The scattering parameter of the truncated Coulomb potential in the d wave, bounded by its Born series

In the continuum in three dimensions, H = −∇² + g v(r) (ħ = 1, mass ½), with v(r) = 1/r for r < 1 and v = 0 beyond. At zero energy and ℓ = 2 the radial function R approaches r² − a/r³. How tightly do N Born terms confine a at g = −8.6 and g = 80, and what changes with ℓ = 3?

Bounds are rounded outwards (lower ones down, upper ones up), as is the limit on the eigenvalues x, but coefficients in formulas go to the nearest. Percentages, except shares of μ, come from the printed numbers.

Expand R/r² = Σ(−g)ⁿfₙ from the free solution f₀ = 1. Later orders are bounded and solve −fₙ₊₁″ − 6fₙ₊₁′/r = v fₙ with fₙ₊₁′(1) = −5fₙ₊₁(1). Then a = m₀g − m₁g² + m₂g³ − …, with mₙ = fₙ₊₁(1).

v f₀ = 1/r
f₁ = 1/5 − r/6
m₀ = 1/30 ≈ 0.03333333
v f₁ = 1/(5r) − 1/6
f₂ = 7/300 − r/30 + r²/84
m₁ = 1/525 ≈ 0.001904762
v f₂ = 7/(300r) − 1/30 + r/84
f₃ = 67/31500 − 7r/1800 + r²/420 − r³/2016
m₂ = 31/252000 ≈ 0.0001230159
v f₃ = 67/(31500r) − 7/1800 + r/420 − r²/2016
f₄ = 859/5040000 − 67r/189000 + r²/3600 − r³/10080 + r⁴/72576
m₃ = 47/5670000 ≈ 8.289242×10⁻⁶
m₄ = 451/793800000, m₅ = 367/9355500000, m₆ ≈ 2.717406×10⁻⁹

These are moments of a positive measure μ on the eigenvalues x of the Birman–Schwinger kernel K = √v (−∇²)⁻¹ √v, and a = ∫ g dμ/(1 + gx). Here Tr K = 1/5 = 0.2 and Tr K² = 1/150 ≈ 0.0066667, which exceeds each x², so 0 < x < 1/12.2. For g > −12.2, Jensen's inequality for dμ shows that (g/30)/(1 + 2g/35) is below a for repulsion and above it for attraction. For x dμ it gives a ≤ g/30 − (g²/525)/(1 + 31g/480). For (1 − 12.2x)dμ, whose mean is (m₁ − 12.2m₂)/(m₀ − 12.2m₁) = 509/12720, it gives a ≥ (22472g/1139285)/(1 + 509g/12720) + (18605g/1367142)/(1 + 5g/61). With m₀m₂ − m₁² = 1/2116800, m₀m₃ − m₁m₂ = 1/23814000 and m₁m₃ − m₂² = 1/1524096000, the two-point Gauss rule sharpens the first formula to (g/30 + g²/945)/(1 + 4g/45 + g²/720). Decimals are shown rounded, while these formulas, the Born sums and the bounds use unrounded ones. The tables use such rules for N moments, fixing nodes at the ends of the range as needed (Radau, Lobatto), and gaps are relative to a as found by direct integration.

At g = −8.6 the sector has no bound state, since 8.6 < 12.2:
N | Born sum | lower | upper | gap
1 | −0.2867 | −0.972 | −0.286 | 111%
2 | −0.4275 | −0.765 | −0.563 | 33%
3 | −0.5058 | −0.656 | −0.603 | 8.6%
4 | −0.5511 | −0.631 | −0.6160 | 2.4%
5 | −0.5779 | −0.6189 | −0.61703 | 0.30%
6 | −0.5937 | −0.61745 | −0.6171792 | 0.044%
7 | −0.6032 | −0.617203 | −0.61718660 | 0.0027%
Direct integration (uncertified) gives −0.61718728, so the four-term sum misses by 11% and the Gauss rule by 0.19%.

At g = 80 the series diverges, its radius being below m₀/m₁ ≈ 17.50:
N | Born sum | lower | upper | gap
1 | 2.667 | 0.352 | 2.67 | 409%
2 | −9.524 | 0.478 | 1.054 | 102%
3 | 53.46 | 0.519 | 0.690 | 30%
4 | −286.1 | 0.555 | 0.634 | 14%
5 | 1576 | 0.5588 | 0.5762 | 3.1%
6 | −8708 | 0.5660 | 0.5735 | 1.3%
7 | 48280 | 0.56634 | 0.56779 | 0.26%
Direct integration (uncertified) gives 0.56722, so the upper bound has 85% of the slack at N = 4. The hard sphere's a ≤ 1 beats the upper bound up to N = 2.

With ℓ = 3, R approaches r³ − a/r⁴, R/r³ = Σ(−g)ⁿfₙ, f₀ = 1 and −fₙ₊₁″ − 8fₙ₊₁′/r = v fₙ with fₙ₊₁′(1) = −7fₙ₊₁(1):
v f₀ = 1/r
f₁ = 1/7 − r/8
m₀ = 1/56 ≈ 0.01785714
v f₁ = 1/(7r) − 1/8
f₂ = 9/784 − r/56 + r²/144
m₁ = 1/1764 ≈ 0.0005668934
v f₂ = 9/(784r) − 1/56 + r/144
f₃ = 103/148176 − 9r/6272 + r²/1008 − r³/4320
m₂ = 41/1975680 ≈ 0.00002075235
v f₃ = 103/(148176r) − 9/6272 + r/1008 − r²/4320
f₄ = 2969/82978560 − 103r/1185408 + r²/12544 − r³/30240 + r⁴/190080
m₃ = 61/76063680 ≈ 8.019596×10⁻⁷
Now Tr K = 1/7 ≈ 0.14286 and Tr K² = 1/392 ≈ 0.0025510, so 0 < x < 1/19.7. For g > −19.7, 0.0125156g/(1 + 3123g/132160) + 0.00534154g/(1 + 10g/197) ≤ a ≤ g/56 − (g²/1764)/(1 + 41g/1120). At g = −8.6 that is −0.2167 ≤ a ≤ −0.21476, around the integrated −0.215366, a gap of 0.90% instead of 8.6%. The Gauss rule (g/56 + g²/2772)/(1 + 4g/77 + 3g²/6160) gives a ≤ −0.215336. Numerically, the largest x is 1/24.68 instead of 1/14.40, and its share of μ 64% instead of 72%.